SU(2) electrons at fillings 2/5, 3/5 and 5/3 of the lowest Landau level, with softened Coulomb repulsion

Electrons with two degenerate flavours on the infinite plane are confined to the lowest Landau level, with ν particles per flux quantum. Lengths are in magnetic lengths ℓ, and energies in e²/ℓ. The Coulomb law is softened over a length 1.5. The pair potential is v(r) = 1/√(r² + 2.25), with transform v̂(k) = 2π exp(−1.5k)/k. We bound ε, the least interaction energy per particle less the uniform mean field, over all flavour states, in this projected model.

Bounds are rounded outwards: lower ones and their terms down, and upper ones (the trial states' energies) up. Gaps and percentages come from the printed numbers.

The guiding centres Rⱼ have a structure factor s = ⟨|Σⱼ exp(ik·Rⱼ)|²⟩/N ≥ 0, averaged over angles and without the mean density's peak. Write x = k² and [f] = ∫s f exp(−x/2) dx. A particle has on average aₘ = 2ν − 2(−1)ᵐ + [Lₘ] ≥ 0 partners of relative angular momentum m, with Laguerre's Lₘ(x). Swapping a pair's flavours gives −(−1)ᵐ, so the SU(2) generators' structure factor, also nonnegative, has moments [Lₘ]′ = 3 − (3/2)aₘ for even m and −3 + (1/2)aₘ for odd m. Pairs of holes can't be negative in number either, so aₘ ≥ 12 − 12/ν for odd m and 4 − 4/ν for even m. With U = v̂/(4π), ε = ε₀ + [U]/2, where ε₀ = −½∫U exp(−x/2) dx = −0.25791, rounded down. Since s ≥ 0, any W ≤ U has [W] ≤ [U], and any Y ≥ 0 has [Y] ≥ 0. A certificate is a W whose moment the constraints bound from below. Interval arithmetic proves each inequality for all x > 0.

ν = 2/5.
W = 0.041L₀ + 0.01L₁ = 0.051 − 0.01x ≤ U

x | 0.5 | 1 | 2 | 3.3 | 7 | 10 | 15
U | 0.2448 | 0.1116 | 0.0424 | 0.0180 | 0.0036 | 0.0014 | 0.0004
W | 0.0460 | 0.0410 | 0.0310 | 0.0180 | −0.0190 | −0.0490 | −0.0990

So [W] = 0.062 − 0.102ν + 0.041a₀ + 0.01a₁, and ε ≥ −0.25791 + 0.01060 = −0.24731.

ν = 3/5.
W = 0.0214L₀ + 0.0034L₁ = 0.0248 − 0.0034x ≤ U

x | 0.5 | 1 | 2 | 5 | 7 | 10 | 15
U | 0.2448 | 0.1116 | 0.0424 | 0.0078 | 0.0036 | 0.0014 | 0.0004
W | 0.0231 | 0.0214 | 0.0180 | 0.0078 | 0.0010 | −0.0092 | −0.0262

So [W] = 0.036 − 0.0496ν + 0.0214a₀ + 0.0034a₁, and ε ≥ −0.25791 + 0.00312 = −0.25479.

ν = 5/3.
W = 0.0729L₀ + 0.0251L₁ + 0.0071L₂ + 0.0015L₃ = 0.1066 − 0.0438x + 0.0116x²/2 − 0.0015x³/6 ≤ U

x | 0.5 | 1 | 2.5 | 4 | 7 | 9.5 | 15
U | 0.2448 | 0.1116 | 0.0295 | 0.0124 | 0.0036 | 0.0016 | 0.0004
W | 0.0861 | 0.0684 | 0.0294 | 0.0082 | −0.0016 | −0.0004 | −0.0892

So [W] ≥ 0.00714 + 0.0729(a₀ − 8/5) + 0.0251(a₁ − 24/5) + 0.0071(a₂ − 8/5) + 0.0015(a₃ − 24/5), and ε ≥ −0.25791 + 0.00357 = −0.25434.

Upper bounds come from Hartree–Fock states with full flavours and one partly filled. Uniform occupation f of a flavour gives its particles fε₀.

State | ν = 2/5 | ν = 3/5 | ν = 5/3
uniform occupation | −0.1031 | −0.1547 | −0.2235
stripes | −0.2103 (period 4.5) | −0.2261 (period 4.5) | −0.2468 (period 4.7)
triangular Wigner crystal | −0.2222 | −0.2341 (of holes) | −0.2501 (of holes)
triangular crystal of 2-particle bubbles | −0.2146 | −0.2290 (of holes) | −0.2472 (of holes)

Optimized lower bounds follow, first from the pair constraints up to a given m, and last with one group of them left out.

Constraints | ν = 2/5 | ν = 3/5 | ν = 5/3 | Time
s ≥ 0 alone | −0.2580 | −0.2580 | −0.2580 | –
m ≤ 1 | −0.2473 | −0.2548 | −0.2551 | 0.05 s
m ≤ 3 | −0.2461 | −0.2548 | −0.2544 | 0.06 s
m ≤ 5 | −0.2461 | −0.2548 | −0.2544 | 0.08 s
m ≤ 7 | −0.2460 | −0.2547 | −0.2544 | 0.1 s
m ≤ 11 | −0.2458 | −0.2547 | −0.2543 | 0.1 s
m ≤ 15 | −0.2457 | −0.2547 | −0.2543 | 0.2 s
m ≤ 19 | −0.2457 | −0.2547 | −0.2543 | 0.3 s
m ≤ 19 without aₘ ≥ 0 | −0.2580 | −0.2580 | −0.2543 | –
m ≤ 19 without the flavour channel | −0.2460 | −0.2547 | −0.2543 | –
m ≤ 19 without hole pairs | – | – | −0.2580 | –

With gaps relative to the best trial energy:
At ν = 2/5, −0.2457 ≤ ε ≤ −0.2222 (11%); at maximal polarization, the pair constraints of the one partly filled flavour give ε ≥ −0.2451.
At ν = 3/5, −0.2547 ≤ ε ≤ −0.2341 (8.8%); at maximal polarization, the pair constraints of the one partly filled flavour give ε ≥ −0.2494.
At ν = 5/3, −0.2543 ≤ ε ≤ −0.2501 (1.7%); at maximal polarization, the pair constraints of the one partly filled flavour give ε ≥ −0.2542.

The first amplitudes at the relaxations' optima are uncertified, and 0 means under 0.0005.

m | 0 | 1 | 2 | 3 | 4 | 5 | 6 | 7
pseudopotential Vₘ | 0.449 | 0.347 | 0.289 | 0.252 | 0.225 | 0.206 | 0.191 | 0.178
ν = 2/5: aₘ with pair constraints | 0 | 0 | 0 | 0.83 | 3.48 | 1.86 | 0 | 0
in the best trial state | 0 | 0.59 | 0 | 2.01 | 0 | 2.12 | 0 | 1.28
ν = 3/5: aₘ with pair constraints | 0 | 0 | 2.41 | 3.67 | 0 | 0 | 0 | 0
in the best trial state | 0 | 1.72 | 0 | 2.67 | 0 | 2.74 | 0 | 2.19
ν = 5/3: aₘ with pair constraints | 1.60 | 4.80 | 1.60 | 4.80 | 1.70 | 5.87 | 1.62 | 4.80